Certified correlations of the spin-(½, 1) XXZ chain with rhombic anisotropy

Each cell n ∈ ℤ has spins aₙ and bₙ of lengths ½ and 1 (ħ = 1), and

H = Σₙ [aˣₙbˣₙ + aʸₙbʸₙ + bˣₙaˣₙ₊₁ + bʸₙaʸₙ₊₁ + 2 (aᶻₙbᶻₙ + bᶻₙaᶻₙ₊₁) − 0.1 [(bˣₙ)² − (bʸₙ)²]].

Bound the mean of O = (bᶻₙ)², averaged over n, in every ground state, and then other correlations.

Bounds, including those on probabilities, are rounded outwards (lower ones down, upper ones up). Widths and probabilities come from the printed bounds.

The spectrum of O runs from 0 to 1. A matrix-product state of bond dimension χ = 32 has energy at most U = −2.2486 per cell. A ground state of H is a trial state for H + tΣₙO, so if that operator's energy is at least L(t), then t⟨O⟩ ≥ L(t) − U.

For t = 0.5, that operator is the sum of the translates of

K = aˣ₂bˣ₂ + aʸ₂bʸ₂ + bˣ₁aˣ₂ + bʸ₁aʸ₂ + 2 aᶻ₂bᶻ₂ + 2 bᶻ₁aᶻ₂ − 0.05 [(bˣ₁)² − (bʸ₁)²] − 0.05 [(bˣ₂)² − (bʸ₂)²] + 0.25 (bᶻ₁)² + 0.25 (bᶻ₂)².

The sectors of K begin at −1.8311 for even parity under Π(−1)^(s − m) and −1.8311 for odd. So ⟨O⟩ ≥ (−1.832 + 2.2486)/0.5 ≥ 0.833.

For t = −2, take

K = 0.6 (aˣ₁bˣ₁ + aʸ₁bʸ₁) + 0.4 (aˣ₂bˣ₂ + aʸ₂bʸ₂) + bˣ₁aˣ₂ + bʸ₁aʸ₂ + 2 aᶻ₂bᶻ₂ + 2 bᶻ₁aᶻ₂ − 0.1 [(bˣ₁)² − (bʸ₁)²] − 2.7 (bᶻ₁)² + 0.7 (bᶻ₂)².

The sectors of K begin at −4.183 for even parity and −4.133 for odd. So ⟨O⟩ ≤ (−4.183 + 2.2486)/(−2) ≤ 0.968.

Averaged over translations, any state's density matrix on the consecutive sites a₁, b₁, a₂, b₂, a₃, b₃ (written a₁…b₃) has equal marginals on its first and last four spins. Minimizing the energy over all such matrices, at round values of t picked with hindsight from the optimization below, gives:

t | L(t) | ⟨O⟩
−0.5 | −2.724 | ≤ 0.951
−0.2 | −2.4385 | ≤ 0.950
−0.1 | −2.3440 | ≤ 0.954
0.1 | −2.1558 | ≥ 0.928
0.2 | −2.0622 | ≥ 0.932
0.5 | −1.784 | ≥ 0.929

With t optimized for each side, and shown rounded, the interval closes as follows. Each row rests on separate certificates, which are not printed. Widths are fractions of the operator's spectral range.

best cluster tried of each length, by L(0) | L(0) | best t (lower, upper) | ⟨O⟩ | width | time
b₁a₂b₂ | −2.307 | 0.79, −5.46 | 0.866 to 0.986 | 12% | 0.03 s
a₁…b₂ | −2.278 | 0.83, −1.79 | 0.866 to 0.967 | 10% | 0.04 s
b₁…b₃ | −2.2535 | 0.40, −0.65 | 0.917 to 0.955 | 3.8% | 0.1 s
a₁…b₃ | −2.2497 | 0.24, −0.29 | 0.932 to 0.949 | 1.7% | 0.7 s

Without any U, a₁…b₃ allows 0 to 1; with U = −2.002 (χ = 1), 0.650 to 1; with U = −2.2471 (χ = 2), 0.927 to 0.953.

The same method bounds other means. The last two columns, from the density matrix that gives L(0) and from the trial state, are uncertified.

operator | spectral range | proved on a₁…b₃ | width | at L(0) | trial state
aˣₙbˣₙ + aʸₙbʸₙ | 1.414 | −0.266 to −0.221 | 3.2% | −0.243 | −0.241
aᶻₙbᶻₙ | 1 | −0.448 to −0.429 | 1.9% | −0.439 | −0.440
(bˣₙ)² − (bʸₙ)² | 2 | 0.022 to 0.101 | 4.0% | 0.062 | 0.052
(bᶻₙ)² | 1 | 0.932 to 0.949 | 1.7% | 0.941 | 0.942
aˣₙbˣₙ | 1 | −0.140 to −0.114 | 2.6% | −0.127 | −0.124
aʸₙbʸₙ | 1 | −0.129 to −0.105 | 2.4% | −0.116 | −0.117
aˣₙaˣₙ₊₁ | 0.5 | 0.010 to 0.024 | 2.8% | 0.017 | 0.015
aᶻₙaᶻₙ₊₁ | 0.5 | 0.185 to 0.200 | 3.0% | 0.193 | 0.193
aʸₙaʸₙ₊₁ | 0.5 | 0.007 to 0.021 | 2.8% | 0.014 | 0.013

These averages over n have consequences. The spin bₙ has z component 0 with mean probability 5.1 to 6.8%.